Critical couplings of the tail 1/r⁶ + 1/r⁹ outside a hard core, from Birman–Schwinger traces

In the continuum in three dimensions, H = −∇² − g v(r) (ħ = 1, mass ½), with v(r) = 1/r⁶ + 1/r⁹ outside a hard core at r = 1, where the wavefunction vanishes. Bound states with ℓ = 0 appear at couplings g₁ < g₂ < …. Bound the first two from the sums Tₙ = Σⱼ gⱼ⁻ⁿ, then repeat for ℓ = 1 and for ℓ = 2.

Bounds are rounded outwards (lower ones down, upper ones up). Percentages come from the printed numbers.

At zero energy the decaying radial function is f/r, with f″ = −g v f and f(∞) = 1. It fits the core when the Jost function D(g) = f(1) vanishes. In f = Σ(−g)ⁿfₙ, with f₀ = 1, the step from v fₙ to fₙ₊₁ turns r^(−p) into r^(2−p)/((p − 2)(p − 1)). With D = Σ(−g)ⁿdₙ:

v f₀ = 1/r⁶ + 1/r⁹
f₁ = 1/(20r⁴) + 1/(56r⁷)
d₁ = 1/20 + 1/56 = 19/280 ≈ 0.06785714
v f₁ = 1/(20r¹⁰) + 19/(280r¹³) + 1/(56r¹⁶)
f₂ = 1/(1440r⁸) + 19/(36960r¹¹) + 1/(11760r¹⁴)
d₂ = 1/1440 + 19/36960 + 1/11760 = 251/194040 ≈ 0.001293548
v f₂ = 1/(1440r¹⁴) + 67/(55440r¹⁷) + 31/(51744r²⁰) + 1/(11760r²³)
f₃ = 1/(224640r¹²) + 67/(13305600r¹⁵) + 31/(17696448r¹⁸) + 1/(5433120r²¹)
d₃ = 1/224640 + 67/13305600 + 31/17696448 + 1/5433120 ≈ 0.00001142286
d₄ ≈ 5.795032×10⁻⁸, d₅ ≈ 1.905709×10⁻¹⁰, d₆ ≈ 4.389335×10⁻¹³

Decimals are shown rounded, and later steps use unrounded values. D is the determinant Π(1 − g/gⱼ) of a positive kernel, so T₁ = d₁, T₂ = d₁T₁ − 2d₂, and so on by Newton's identities:

T₂ = 361/78400 − 251/97020 = 2237/1108800 ≈ 0.002017496
T₃ = 42503/310464000 − 4769/54331200 + 1839511/53679225600 ≈ 0.00008339367
T₄ ≈ 5.658856×10⁻⁶ − 2.609728×10⁻⁶ + 7.75123×10⁻⁷ − 2.31801×10⁻⁷ ≈ 3.592450×10⁻⁶
T₅ ≈ 1.559658×10⁻⁷, T₆ ≈ 6.782365×10⁻⁹

Positivity means Tₙ^(−1/n) < g₁ < Tₙ₋₁/Tₙ. By Bonferroni's inequalities, the first zero of D cut off at order n is a lower bound for odd n and an upper one for even n. A validated node count gives 22.985089 < g₁ < 22.985090, and brackets give each printed bound's relative error, from the middle of that interval.

n | Tₙ^(−1/n) | Tₙ₋₁/Tₙ | zero at order n
1 | 14.7 (36%) | none | 14.7 (36%)
2 | 22.26 (3.2%) | 33.7 (47%) | none
3 | 22.888 (0.42%) | 24.2 (5.3%) | 22.42 (2.5%)
4 | 22.969 (0.070%) | 23.22 (1.0%) | 23.035 (0.22%)
5 | 22.9823 (0.012%) | 23.034 (0.21%) | 22.9824 (0.012%)
6 | 22.98457 (0.0023%) | 22.996 (0.047%) | 22.98520 (0.00048%)

Four traces also define a 2×2 Ritz problem, (T₁ − gT₂)(T₃ − gT₄) = (T₂ − gT₃)², or g² − 257.5513g + 5417.097 = 0. Its roots G₁ ≈ 23.106 and G₂ ≈ 234.45 give g₁ ≤ 23.11, 1.9 times closer than T₃/T₄, and g₂ ≤ 235. Taking G₂⁻⁴ ≈ 3.31×10⁻¹⁰ out of T₄ raises that trace's bound from 22.96954 to g₁ ≥ 22.97007, which removes 3.4% of its error. Taking G₁⁻² ≈ 0.0018731 out of T₂ gives g₂ ≥ 83, which is 18% below the node count's g₂ ≈ 101.67.

For ℓ = 1, the divisor is (p − 2)(p + 1):
v f₀ = 1/r⁶ + 1/r⁹
f₁ = 1/(28r⁴) + 1/(70r⁷)
d₁ = 1/28 + 1/70 = 1/20 = 0.05
v f₁ = 1/(28r¹⁰) + 1/(20r¹³) + 1/(70r¹⁶)
f₂ = 1/(2464r⁸) + 1/(3080r¹¹) + 1/(16660r¹⁴)
d₂ = 1/2464 + 1/3080 + 1/16660 = 1159/1466080 ≈ 0.0007905435
v f₂ = 1/(2464r¹⁴) + 9/(12320r¹⁷) + 141/(366520r²⁰) + 1/(16660r²³)
f₃ = 1/(443520r¹²) + 1/(369600r¹⁵) + 47/(46181520r¹⁸) + 1/(8396640r²¹)
d₃ = 1/443520 + 1/369600 + 47/46181520 + 1/8396640 = 1609/263894400 ≈ 6.097136×10⁻⁶
d₄ ≈ 2.781449×10⁻⁸
T₂ = 1/400 − 1159/733040 = 421/458150 ≈ 0.0009189130
T₃ = 421/9163000 − 1159/29321600 + 1609/87964800 = 247/9996000 ≈ 0.00002470988
T₄ ≈ 1.2354942×10⁻⁶ − 7.264407×10⁻⁷ + 3.048568×10⁻⁷ − 1.112580×10⁻⁷ ≈ 7.026523×10⁻⁷
Then g² − 354.0482g + 11142.89 = 0, so 34.540 ≤ g₁ ≤ 34.92 and, from T₂, 100 ≤ g₂ ≤ 320.

For ℓ = 2, the divisor is (p − 2)(p + 3):
v f₀ = 1/r⁶ + 1/r⁹
f₁ = 1/(36r⁴) + 1/(84r⁷)
d₁ = 1/36 + 1/84 = 5/126 ≈ 0.03968254
v f₁ = 1/(36r¹⁰) + 5/(126r¹³) + 1/(84r¹⁶)
f₂ = 1/(3744r⁸) + 5/(22176r¹¹) + 1/(22344r¹⁴)
d₂ = 1/3744 + 5/22176 + 1/22344 = 10301/19171152 ≈ 0.0005373177
d₃ ≈ 3.685844×10⁻⁶, d₄ ≈ 1.529976×10⁻⁸
T₂ = 25/15876 − 10301/9585576 = 6163/12324312 ≈ 0.0005000685
T₃ = 30815/1552863312 − 51505/2415565152 + 348122771/31482865814400 ≈ 9.579386×10⁻⁶
T₄ ≈ 3.801344×10⁻⁷ − 2.686957×10⁻⁷ + 1.462636×10⁻⁷ − 6.119904×10⁻⁸ ≈ 1.965033×10⁻⁷
Then g² − 462.6435g + 20008.68 = 0, so 47.49 ≤ g₁ ≤ 48.29 and, from T₂, 118 ≤ g₂ ≤ 415.

In these two cases node counts give g₁ ≈ 34.589 and 47.610, and g₂ ≈ 127.31 and 154.18, so g₂/g₁ goes from 4.42 to 3.68 and 3.24. Bargmann's 1/T₁ now falls short of g₁ by 42% and 47%, and T₂^(−1/2) by 4.6% and 6.1%. Since 48.29 < 83, the first ℓ = 2 level binds before the second ℓ = 0 level.